Closed-walk bounds for the Γ-matrix Kitaev model on a bond-depleted square lattice, K = (1, 1, 1)

Spins 3/2, each with five anticommuting Hermitian matrices Γ that square to 1, sit on an infinite square lattice with 1/4 of its bonds removed. Its 2D cell has eight sites (A1, A2, B1, B2, C1, C2, D1, D2), and B1(0,−1) is B1 shifted by (0,−1) cells. Each cell's twelve bonds form three symmetry classes:
class 1, K₁ = 1: A1–B1, A1–B2, A2–B1(0,−1), A2–B2 (making chains)
class 2, K₂ = 1: B1–C1, B1–C2, B2–C1(0,−1), B2–C2 (making chains)
class 3, K₃ = 1: A1–D1, A1–D2, A2–D1(1,−1), A2–D2(1,0) (making chains)
A site uses a different Γ for each of its bonds in H = Σ K ΓᵢΓⱼ. Bound the ground-state energy per site, e, without assuming a flux sector.

Bounds are rounded outwards (lower ones down, upper ones up), and any percentage after “over” down. Gaps come from the printed bounds.

Kitaev's mapping turns H into free Majorana fermions with conserved bond signs uᵢⱼ = −uⱼᵢ = ±1. For the best signs, e = −⟨|ε|⟩/2, averaged over the eigenvalues ε of Mᵢⱼ = iKuᵢⱼ. Row sums show |ε| ≤ 4. The moments μₙ = ⟨εⁿ⟩ count closed walks, and odd loops cancel against their reverses. Let w₁ be the mean product of iu around these loops, from −1 (π flux) to 1:
w₁: A1–B1–C2–B2, two squares a cell
With ΣK² = 4 at A1, 4 at B1, 2 at C1 and 2 at D1,
  μ₂ = 3
  μ₄ = 17 + 2w₁
  μ₆ = 114 + 30w₁
  μ₈ = 827 + 336w₁ + 16v
where −1 ≤ v ≤ 1 averages the six further loops a cell that 8 steps can trace.

Cauchy–Schwarz gives e ≥ −√μ₂/2 ≥ −0.8661. An even polynomial that touches t = |ε| from above at 1 and 5/2 uses more:
  1475 + 2211t² − 272t⁴ + 16t⁶ − 3430t = (t − 1)²(2t − 5)²(59 + 28t + 4t²) ≥ 0.
Averaging gives 3430⟨|ε|⟩ ≤ 5308 − 64w₁, which is at most 5372, at w₁ = −1. So e ≥ −1343/1715 > −0.7831.

For a trial sector, take u = 1 along each bond as listed, but −1 on A1–B1, B1–C1 and A2–D1(1,−1), repeated in every cell. Then w₁ = −1, and this sector has μ₄ = 15 and μ₆ = 84. Hölder's inequality gives e ≤ −√(μ₂³/μ₄)/2 ≤ −0.6708, and polynomials under |ε| of degree 8, 12, 16 and 60 give −0.7138, −0.7351, −0.7413 and −0.7506. An uncertified band sum is −0.7518.

Any even polynomial above |ε| on [0, 4] bounds e from below once every loop is given its worst flux. A linear program picks one of each degree, and Sturm's theorem checks it. The last two columns describe the uncertified optimum, and like the gap they use the loop relations.
degree | loop types | e ≥ | with loop relations | relative gap to −0.7506 | touches at t | w₁
2 | 0 | −0.8661 | −0.8661 | 15% | 1.7 | –
4 | 1 | −0.8379 | −0.8379 | 12% | 1.6, 4.0 | −1
6 | 1 | −0.7813 | −0.7813 | 4.1% | 0.9, 2.4 | −1
8 | 4 | −0.7813 | −0.7771 | 3.5% | 0.8, 2.4, 4.0 | −1
10 | 6 | −0.7695 | −0.7668 | 2.2% | 0.6, 2.0, 2.6 | −1
12 | 17 | −0.7693 | −0.7659 | 2.0% | 0.6, 2.0, 2.6, 4.0 | −1
14 | 37 | −0.7684 | −0.7622 | 1.5% | 0.5, 1.6, 2.3, 2.8 | −0.97
16 | 105 | −0.7682 | −0.7613 | 1.4% | 0.5, 1.5, 2.3, 2.7, 4.0 | −0.98
The 4774 loop relations at degree 16 are among the linear inequalities that follow when two loops' signs fix that of a third.

The best lower bound is the table's entry for degree 16 with loop relations, from a separate polynomial that isn't printed. So −0.7613 ≤ e ≤ −0.7506. At degree 16 with the loop relations, w₁ ≥ 0.03 would force e ≥ −0.7505, so over 48% of those squares have π flux. The 0.0107 between the bounds is too wide for this energy argument to fix the sign of w₁.